Magnetization steps of spins 1 on a pair of 4-rings joined through a linking site

All 9 sites have spin s = 1. H = Σ J Sᵢ·Sⱼ over 10 bonds:
J = 1 on 1–2, 1–4, 1–9, 2–3, 3–4, 5–6, 5–8, 5–9, 6–7, 7–8
Bound the lowest energy E(S) of each total spin. With M the total Sᶻ, which M are provably the ground state's in H − hM?

Bounds on E(S) are rounded outwards (lower ones down, upper ones up), and the largest ε is rounded up. Gaps, steps and percentages come from the printed numbers.

The polarized state has E(9) = 10×1 = 10. A magnon Σ uᵢS⁻ᵢ lowers this by ε if εuᵢ = Σⱼ J sⱼ(uᵢ − uⱼ). Here Σⱼ J sⱼ is 3 on {1,5} and 2 on {2,3,4,6,7,8,9}, which leads to ε(ε − 2)²(ε − 3)(ε² − 6ε + 6)(ε³ − 7ε² + 12ε − 2) = 0. The largest ε is the top root of ε² − 6ε + 6, just under 4.7321. With each spin split into 2s spins 1/2, magnons are bosons whose hard cores and SᶻSᶻ repulsion (J > 0) only raise the energy, so E(9 − k) ≥ 10 − 4.7321k, and ε is the saturation field.

For S = 3, split H − (4/3)M into solvable pieces, whose minima add up to a lower bound. S(A) sums the spins on the sites A, and a ⊗ b → c gives the sizes of two spins and of their sum. M′ is a piece's own M:
  (2/3) S₁·S₉ − (2/3)M′ is least at 1 ⊗ 1 → 0: (2/3)×(−2) − (2/3)×0 = −4/3; likewise S₅·S₉
  (1/3) S₁·S(2,4,9) is least at 1 ⊗ 3 → 2: (1/3)×(−4) = −4/3; likewise S₅·S(6,8,9)
  (1/3) S₃·S(2,4) − (2/3)M′ is least at 1 ⊗ 2 → 1: (1/3)×(−3) − (2/3)×1 = −5/3; likewise S₇·S(6,8)
  (2/3) S(1,3)·S(2,4) − (2/3)M′ is least at 2 ⊗ 2 → 0: (2/3)×(−6) − (2/3)×0 = −4; likewise S(5,7)·S(6,8)
Bonds in several pieces get their full J: 2/3 + 1/3 = 1 on 1–2, 1–9, 2–3 (and bonds equivalent by symmetry). The pieces' fields total 2×2/3 = 4/3 on every site. The sum is −2×4/3 − 2×4/3 − 2×5/3 − 2×4 = −50/3, so at M = S, E(S) ≥ −50/3 + (4/3)S.

A moment bound minimizes ⟨H⟩ requiring only ⟨O†O⟩ ≥ 0 for spin polynomials O of a given degree (at degree 3, scalars and vectors on connected sites), and that S² acts as S(S+1) in the moments used. From degree 2 it also uses two facts about a sector's lowest state: ⟨[H, Sᵢ·Sⱼ×Sₖ]⟩ = 0, and ⟨[O, [H, O]]⟩ ≥ 0 for O = Σ c Sᵢ·Sⱼ. At S = 3 the sizes are 13 (<0.1 s), 181 (0.1 s) and 394 (0.2 s) moments. Certified bounds on E(S), with the pieces retuned for each S:
S | multiplets | magnons ≥ | pieces ≥ | degree 1 ≥ | degree 2 ≥ | degree 3 ≥ | trial ≤
8 | 8 | 5.267 | 5.111 | −2.996 | 5.075 | 5.267 | 5.268
7 | 36 | 0.535 | 0.222 | −6.958 | 0.751 | 0.890 | 0.911
6 | 111 | −4.197 | −3.750 | −10.393 | −3.002 | −2.839 | −2.746
5 | 258 | −8.929 | −7.250 | −13.310 | −6.201 | −6.063 | −6.000
4 | 468 | −13.661 | −10.334 | −15.720 | −8.862 | −8.731 | −8.596
3 | 672 | −18.393 | −12.667 | −17.633 | −10.995 | −10.881 | −10.807
2 | 750 | −23.125 | −14.000 | −19.057 | −12.604 | −12.490 | −12.392
1 | 603 | −27.857 | −14.000 | −20.001 | −13.643 | −13.620 | −13.614
0 | 232 | −32.589 | −14.000 | −18.397 | −12.981 | −12.917 | −12.910

Relative to the spectrum's width, about 10 + 13.614 = 23.614, the worst gaps to the trial energies are 83% for magnons (at S = 0), 7.9% for pieces (at S = 3), 35% for degree 1 (at S = 8), 1.1% for degree 2 (at S = 4) and 0.57% for degree 3 (at S = 4).

M = S is lowest wherever its trial energy − hS is below the lower bound − hS′ of every other spin S′. That proves these steps below saturation:
  M = 1 between h = 0 and −12.49 + 13.614 = 1.124
  M = 2 between h = −12.392 + 13.62 = 1.228 and −10.881 + 12.392 = 1.511
  M = 3 between h = −10.807 + 12.49 = 1.683 and −8.731 + 10.807 = 2.076
  M = 4 between h = −8.596 + 10.881 = 2.285 and −6.063 + 8.596 = 2.533
  M = 5 between h = −6 + 8.731 = 2.731 and −2.839 + 6 = 3.161
  M = 6 between h = −2.746 + 6.063 = 3.317 and 0.89 + 2.746 = 3.636
  M = 7 between h = 0.911 + 2.839 = 3.75 and 5.267 − 0.911 = 4.356
  M = 8 between h = 5.268 − 0.89 = 4.378 and 10 − 5.268 = 4.732
The widest of these, at 1/9 of the full M, spans 24% of the saturation field. With the upper and lower bounds swapped, the same test shows that S = 0 is never lowest at any h ≥ 0. The graph is bipartite, so Lieb–Mattis gives S = 1 at h = 0 without any numerics.